Is there a gap in a chain that penalizes one entangled pair state?

Each site of an infinite chain has the states |0⟩, |1⟩, |2⟩, |3⟩, and H = Σhᵢ, where hᵢ acts on 2 consecutive sites as P₁, the projector on
P₁: 2|02⟩ − |11⟩ − 3|23⟩ − 3|30⟩
Bound Δ, the infimum of the positive spectrum over all finite defects and domain walls between zero-energy states.

All bounds are rounded outwards (lower ones down, upper ones up). The percentage after “at least” comes from the printed bounds, and is rounded down.

Up to period 3, the repeating patterns on which no term acts are 0, 2, 3, 01, 12, 13, 001, 012, 031, 032, 122, 132 and 133.

Upper bounds. H maps a finite defect in such patterns only to other shapes and positions of it, and any positive level among these is at least Δ (z is the Bloch phase per step, tried at ±1). A search of hundreds of defects for low levels gave these examples:
- …000 2 333…, …000 11 333… and …000 30 333… form a closed class, which travels in steps of 1. On it 23H = [[13−6z−6z⁻¹,−2+3z⁻¹,−6+9z⁻¹], [−2+3z,1,3], [−6+9z,3,9]]. At z = 1 there are 2 zero modes, and the next level is 11/23.
- …222 3 000…, …222 02 000… and …222 11 000… form a closed class, which travels in steps of 1. On it 23H = [[18+9z+9z⁻¹,−6−6z⁻¹,3+3z⁻¹], [−6−6z,4,−2], [3+3z,−2,1]]. At z = −1 there are 2 zero modes, and the next level is 5/23.

On 3 sites, h₁+h₂ splits the strings on which it acts into connected classes:
002 011 023 030 113 233 303 (and 1 more with this spectrum): [[4,−2,−6,−6,0,0,0], [−2,1,3,3,0,0,0], [−6,3,13,9,−2,−6,−6], [−6,3,9,9,0,0,0], [0,0,−2,0,1,3,3], [0,0,−6,0,3,9,9], [0,0,−6,0,3,9,9]]/23, eigenvalues 0 (×5), 17/23, 29/23
020 110 202 211 223 230 300: [[4,−2,0,0,0,−6,−6], [−2,1,0,0,0,3,3], [0,0,4,−2,−6,−6,0], [0,0,−2,1,3,3,0], [0,0,−6,3,9,9,0], [−6,3,−6,3,9,18,9], [−6,3,0,0,0,9,9]]/23, eigenvalues 0 (×5), 14/23, 32/23
021 102 111 123 130 231 301: [[4,0,−2,0,0,−6,−6], [0,4,−2,−6,−6,0,0], [−2,−2,2,3,3,3,3], [0,−6,3,9,9,0,0], [0,−6,3,9,9,0,0], [−6,0,3,0,0,9,9], [−6,0,3,0,0,9,9]]/23, eigenvalues 0 (×5), 22/23, 24/23

Lower bounds. Let εₘ be the least nonzero level of m consecutive terms with open ends. Terms more than 1 apart commute, so their products are ≥ 0, and ‖h‖ ≤ 1. Squaring the block and adding its translates, as Knabe did, then gives Δ ≥ (mεₘ − 1)/(m − 1). A semidefinite program also finds a γ for which H² − γH splits into positive m-term pieces and positive distant products, so Δ ≥ γ.
m | largest matrix | εₘ ≥ | in the class of | Knabe | unknowns in the program | γ | seconds
2 | 7 | 14/23 | 020 | 5/23 | 1 | 5/23 | 0.01
3 | 28 | 0.4466 | 0200 | 0.1699 | – | not run | 0.01
4 | 58 | 0.3668 | 02000 | 0.155 | – | not run | 0.04
5 | 232 | 0.3222 | 020000 | 0.152 | – | not run | 0.2

A short certificate, checked exactly, is M = {h₁,h₂} + (9/23)h₁ + (9/23)h₂ ≥ 0, with h² = h. The anticommutators have total weight 1 at distance 1, as in H², and farther terms commute and have products ≥ 0. So the translates of M add up to at most H² − (5/23)H, and Δ ≥ 5/23. On each class of connected states on which a term acts, M is
002 011 023 030 113 233 303 (and 1 more with this spectrum): eigenvalues 0 (×5), 51/529, 435/529
020 110 202 211 223 230 300: eigenvalues 0 (×6), 576/529
021 102 111 123 130 231 301: eigenvalues 0 (×5), 176/529, 240/529

The certificate meets the last defect's level, so Δ = 5/23 exactly. The level ε₅ exceeds Δ by at least 48%.